Stark shift of 4-nitropyridine at 8 kV/cm

Treat 4-nitropyridine (SMILES O=[N+]([O-])c1ccncc1), with the dihedral O–N–C–C near 0°, as a rigid rotor with principal axes a, b and c, ignoring nuclear spin and any torsion or inversion (whose tunnelling can average away a component of a real dipole). Its calculated dipole (B3LYP/def2-SVPD) is 2.11 D along the a axis. With no angular momentum about the field, a state is a function of the field's direction n = (x, y, z) in the frame (a, b, c). In GHz, with its rounded rotational constants, a coupling of 0.5034 per D·kV/cm and L = −i n×∇ on the unit sphere,

H = 4.13 L_x² + 1.27 L_y² + 0.974 L_z² − 8.5x.

Bound its lowest eigenvalue E, and how well 8 kV/cm orients the dipole. All claims are about this model, not about experiment.

Bounds, including derived ones and any figure marked "at least", are rounded outwards (lower ones down, upper ones up). Gaps and percentages come from the printed bounds.

The field term alone gives E ≥ −8.5. To use the kinetic energy, take Barta's bound E ≥ min Hψ/ψ with ψ = exp(k·n). The linear part of this local energy is (2.244k_x − 8.5)x, when k_y = k_z = 0, and the rest is −4.13(n×k)_x² − 1.27(n×k)_y² − 0.974(n×k)_z². Cancelling the linear part, with k ≈ (3.79, 0, 0), proves E ≥ −18.3, worse than before. The better choice k = (1.6, 0, 0) has

Hψ/ψ ≈ −4.9096x − 2.4934y² − 3.2512z².

Add 3.252(x² + y² + z² − 1), which is zero, and complete the squares:

3.252(x − 0.7549)² + 0.7586y² + 0.0008z² − 5.105.

Done in exact fractions, this gives E ≥ −5.106.

From above, k = (1.9, 0, 0) has |⟨n⟩| = coth 2|k| − 1/(2|k|) = 0.737844, with |k| = 1.90000, and energy (0.737844/1.90000)(1.122·1.9² − 8.5·1.9). Hence E ≤ −4.698.

For a convergent ladder, keep the spherical harmonics up to J, and within the rest replace the field term by its minimum, −8.5. That lowers H and leaves only shell J + 1 coupled; higher shells lie above 0.974(J + 2)(J + 3) − 8.5. At J = 0 the coupled levels solve E = −8.5²/[3(−6.256 − E)], the rest of shell 1 lies at −3.396 and −3.100, and the bound is the least of all these.

J | lower | Ritz (upper) | gap/|E| | time
0 | −9.0 | 0 | 191% | 5 ms
1 | −6.2 | −3.9 | 49% | 5 ms
2 | −4.80 | −4.64 | 3.4% | 5 ms
3 | −4.7196 | −4.7148 | 0.10% | 5 ms
4 | −4.718056 | −4.717978 | 0.0017% | 7 ms
5 | −4.7180389 | −4.7180381 | 1.7×10⁻⁵% | 8 ms
6 | −4.7180388 | −4.7180387 | 2.1×10⁻⁶% | 9 ms

So the exponentials miss E by 8.2% from below and 0.42% from above, and the ladder passes them at J = 2 and J = 3. Second-order perturbation theory, −(8.5²/2.244)/3 = −10.73, is too low by at least 6.0. Harmonic libration about the field, with quanta 4.069 and 4.647, gives half their sum less 8.5, or −4.142, too high by at least 0.57.

E is concave in the field, and its slope against the relative field is −8.5⟨cos⟩, for the angle between dipole and field. At 7.92 and 8.08 kV/cm it is at least −4.65508 and −4.78112, against at most −4.71803 midway. So (−4.65508 + 4.71803)/0.01 ≤ 8.5⟨cos⟩ ≤ (−4.71803 + 4.78112)/0.01, and for 4-nitropyridine ⟨cos⟩ lies in [0.7405, 0.7423]. The next eigenvalue of this H, 2.244 above E without a field, lies in [2.468587, 2.468588] by the last row's matrices, which is 7.18662 to 7.18663 above it.

Gaps and ratios use the printed bounds unless stated. Intermediate decimals and uncertified values are each rounded from full precision. The comparisons with E use the table's best bounds, which are tighter than the worked exponentials'.